12 + 2 unequal charges on the sphere S² with the long-range repulsion −r

14 classical particles lie on the unit sphere in ℝ³: 12 of kind A with charge q = 1 and 2 of kind B with charge q = 6. A pair at chord distance r has the energy qq′ times −r. Enclose the lowest total energy E₀.

Bounds are rounded outwards (lower ones down, upper ones up). Unless stated otherwise, gaps come from the printed bounds.

With t = x·y = 1 − r²/2, two unit charges have f(t) = −(2 − 2t)^(1/2). The zonal polynomials of S² are P₁ = t, P₂ = (3t² − 1)/2, P₃ = (5t³ − 3t)/2, P₄ = (35t⁴ − 30t² + 3)/8, … By the addition theorem, Σ_ij z_i z_j P_k(t_ij) ≥ 0 for any weights z.

First take z = q. Then any h = Σ c_k P_k ≤ f with c₁, c₂, … ≥ 0 gives E₀ ≥ [576c₀ − 84h(1)]/2, as Σq = 24 and Σq² = 84. That is the Delsarte–Yudin problem for M = 48/7 ≈ 6.857 equal particles. If their low multipoles vanished, a particle's partners would have Σ t^j = M⟨t^j⟩ − 1, with the uniform average ⟨t^j⟩, that is −1, 1.2857, −1, 0.3714, … The best h of degree m touches f at the nodes t of their Gauss or Radau rule, with weights w, and proves 42 Σ w f. The table uses the unrounded t and w.
m | t (w) | f(t) | lower bound
1 | −0.171 (5.86) | −1.530 | −376.43
2 | −1 (1.27), 1/17 (4.59) | −2.000, −1.372 | −371.01
3 | −0.822 (1.82), 0.122 (4.04) | −1.909, −1.325 | −370.53

A single h touches f at the same t for all pairs, whatever their charges. Instead give pairs of the kinds a and b their own h_ab = c_ab + Σ G_k[a, b] P_k ≤ f. If the matrices G_k are positive semidefinite, each multipole term T_k = ½ Σ_ij q_i q_j G_k[a_i, a_j] P_k(t_ij) is nonnegative, and E is a constant plus Σ_pairs qq′(f − h_ab) + Σ T_k. A certificate of degree 4, checked in interval arithmetic, is
h_AA = −1.34191 + 0.7844 P₁ + 0.1647 P₂ + 0.0603 P₃ + 0.0219 P₄
h_AB = −1.37031 + 0.7085 P₁ + 0.0828 P₂ + 0.0001 P₃ − 0.0068 P₄
h_BB = −1.40635 + 0.64 P₁ + 0.0417 P₂ + 0.0001 P₃ + 0.0022 P₄
The G_k pass an exact positivity test, with determinants 4.4×10⁻⁵, 1.2×10⁻⁵, 6.0×10⁻⁶, 1.9×10⁻⁶. The constant is qq′c_ab for each pair, less ½q² Σ_k G_k[a, a] for each particle:
E₀ ≥ 66 × (−1.34191) + 144 × (−1.37031) + 36 × (−1.40635) − 6 × 1.0313 − 36 × 0.684 = −367.3311.

Semidefinite programs give the best certificates. The middle columns are the dual optimum's nearest shell with at least 0.05 partners, as t (partners), and are uncertified.
degree | A around A | A around B | B around B | lower bound | seconds
1 | 0.091 (11) | −0.191 (12) | −0.562 (1) | −374.88 | 0.05
2 | 0.445 (8.44) | −0.062 (10.22) | −0.558 (1) | −369.08 | 0.08
4 | 0.674 (5.58) | 0.021 (7.81) | −0.447 (1) | −367.315 | 0.1
5 | 0.734 (4.53) | 0.02 (7.41) | −0.409 (1) | −367.125 | 0.2
6 | 0.748 (4.09) | 0.05 (6.9) | −0.415 (1) | −367.0730 | 0.2
10 | 0.759 (3.79) | 0.066 (6.41) | −0.405 (1) | −367.0456 | 0.3
18 | 0.759 (3.78) | 0.066 (6.41) | −0.406 (1) | −367.0455 | 0.7

The best of 800 numerical descents (point group Cs) has its nearest pairs in these ranges (up to four in a row).
pairs | t (partners) | energy of all such pairs
A around A | 0.81 to 0.67 (3.5), 0.53 (0.33), 0.47 to 0.39 (0.83), 0.3 to 0.29 (0.67) | −81.1216
A around B | 0.14 to 0.08 (6), −0.44 to −0.51 (4), −0.84 (1), −0.9 (1) | −224.3194
B around B | −0.46 (1) | −61.5593
So −367.0455 ≤ E₀ ≤ −367.0003. Relative to the correlation energy (the 39.00 saved over random positions), the gap is 9.1% with a single h of degree 3, and with matrices 20% at degree 1, 5.3% at 2, 0.81% at 4, 0.32% at 5, 0.19% at 6, 0.12% at 10 and 0.12% at 18.

From unrounded values, the last gap comes from f − h on AB pairs (14%), T₄ (13%), T₈ (12%), f − h on AA pairs (11%) and other terms, each no larger (50% in all). In the degree-18 certificate, the top eigenvectors of G₁, G₂, …, times the charges, weight a B 5.4, 2.9, −0.08, −1.63, −0.97 times as much as an A, against the charge ratio 6.